⁸²Zr in the p1/2–g9/2 shell model with pairing and quadrupole forces

⁸²Zr is modelled as two protons and four neutrons outside an inert ⁷⁶Sr core, in the finite basis of the orbits 1p1/2 and 0g9/2 at ε = 0 and 0.9 MeV. They interact only through isovector pairing of time-reversed states, with G = 0.25 MeV (so that a J = 0 pair in one orbit gains (j + ½)G), and the force −0.05 MeV·(r₁r₂/b²)² P₂(cos θ₁₂) between distinct nucleons, for oscillator orbitals of length b. Bound the ground-state energy E, the lowest of 2,216 levels.

After allowing for any numerical error, bounds are rounded outwards (lower ones down, upper ones up). Gaps come from the printed numbers.

Diagonal elements of the interaction V, in MeV:
p1/2–p1/2, J = 0, 1: −0.25, 0
p1/2–g9/2, J = 4, 5: 0, 0 (T = 0) and 0, 0 (T = 1)
g9/2–g9/2, J = 0…9: −1.62, −0.32, −0.24, −0.13, −0.01, 0.11, 0.18, 0.18, 0.07, −0.20
Between J = 0 pairs in p1/2, g9/2, V ≈ [−0.25, −0.56; −0.56, −1.62].

Average over all determinants of protons (p1/2)², neutrons (p1/2)² (g9/2)². Pair counts times means of the unrounded V, isospin 0 then 1, are 3·0 + 3·(−0.250) for p1/2–p1/2 and 1·0.013 for g9/2–g9/2, with a mean of 0 for the other 8 pairs. With Σε = 1.8, this centroid gives E ≤ 1.07.

H is the sum over 15 pairs of V + (ε₁ + ε₂)/5, whose lowest eigenvalues, with their (J, T), are at least −1.506 (0⁺, 1), −0.002 (0⁺, 1), −0.001 (1⁺, 0) and 0.037 (1⁺, 0). So E ≥ 15·(−1.506) ≥ −22.59. By Yang's bound one pair state holds at most 6·20/(2·24) = 5/2 pairs, so filling the multiplets gives E ≥ (15/2)·(−1.506) + (15/2)·(−0.002) ≥ −11.31.

Minimizing ⟨H⟩ over two-body density matrices that obey necessary conditions gives a lower bound. Coupled to good angular momentum, the matrix has 18 entries, with ⟨T²⟩ ≥ 2. D, Q and G require ⟨O†O⟩ ≥ 0 for O = aa, a†a† and a†a, and T1 and T2 require ⟨O†O + OO†⟩ ≥ 0 for a†a†a† and a†a†a, in blocks labelled by the rank, parity and isospin of O. Where a row's optimum clearly violates a block not yet imposed, one is named. The last row gives up isospin averaging, to fix exactly Z = 2 valence protons.
conditions | blocks, largest size | E ≥ | gap | violated eigenvalue | time
D | 14, 2 | −22.584 | 871% | G(1⁺, 0): −1.0 | 10 ms
DQ | 28, 2 | −22.584 | 871% | G(1⁺, 0): −1.0 | 20 ms
DG | 38, 2 | −2.019 | 27% | T2(1/2⁻, 1/2): −0.087 | 30 ms
DQG | 52, 2 | −2.019 | 27% | T2(1/2⁻, 1/2): −0.087 | 40 ms
+T1 | 93, 5 | −2.019 | 27% | T2(1/2⁻, 1/2): −0.087 | 80 ms
+T2 | 140, 16 | −1.534 | 6.9% | – | 0.2 s
+sharp Z | 156, 32 | −1.434 | 2.8% | – | 0.4 s
From above, Hartree–Fock (0.1 s) gives 0.601 and diagonalization in the better parity sector (1,122 states, 50 ms) gives −1.366. So −1.434 ≤ E ≤ −1.366 MeV, with the lower bound from the +sharp Z row, whose own certificate isn't printed. Gaps to that upper bound are shares of 2.436 MeV, the trial state's gain below the centroid.

In the trial state, the DQG certificate's squares make up its gap of 0.653 MeV (G 70%, D 30%). Of its 24 G blocks, these matter most. Listed, from unrounded values, are the lowest eigenvalue at the DQ optimum, the MeV lost if the block is dropped, its squares' value in the trial state, and the main transitions in its leading square.
block | eigenvalue | loss | value | transitions
(1⁺, 0) | −1.00 | 1.1 | 0 | 100% g9/2→g9/2
(5⁻, 0) | −1.00 | 0.66 | 0.05 | 79% g9/2→p1/2, 21% p1/2→g9/2
(4⁻, 0) | −1.00 | 0.53 | 0.04 | 79% g9/2→p1/2, 21% p1/2→g9/2
(9⁺, 0) | −1.00 | 0.21 | 0.01 | 100% g9/2→g9/2
(0⁺, 1) | 0.66 | 0.15 | 0.22 | 99% g9/2→g9/2
(7⁺, 0) | −1.00 | 0.11 | 0.01 | 100% g9/2→g9/2
(3⁺, 0) | −1.00 | 0.11 | 0.003 | 100% g9/2→g9/2
(5⁺, 0) | −1.00 | 0.072 | 0.01 | 100% g9/2→g9/2

The orbits' occupations (uncertified), and the number of pairs in the fullest J = 0 isotriplet, with I the total spin:
optimum | p1/2 | g9/2 | pairs | ⟨I²⟩
DQ | 0.99 | 5.01 | 15.00 | −498.7
DQG | 1.96 | 4.04 | 2.70 | 0.0
+T1 | 1.96 | 4.04 | 2.70 | 0.0
+T2 | 2.73 | 3.27 | 2.67 | 0.4
Hartree–Fock | 4.00 | 2.00 | 3.00 | 9.0
diagonalization | 2.90 | 3.10 | 2.78 | 0

The lowest level of each of these spins, with the same H, has these two lower bounds and upper bound:
I | DQG | +T2, proton number fixed exactly | E ≤
0 | −2.02 | −1.44 | −1.36
2 | −1.99 | −1.37 | 0.12
4 | −1.92 | −1.21 | 0.10
6 | −1.81 | −0.95 | 0.61
8 | −1.64 | −0.57 | 0.50
10 | −1.40 | −0.09 | 2.07
These figures can't order I = 2 against I = 0. Above the I = 0 level, I = 4 lies at 0.15 to 1.54, I = 8 lies at 0.79 to 1.94 and I = 6 lies at 0.41 to 2.05 MeV, and I = 10 lies above it too.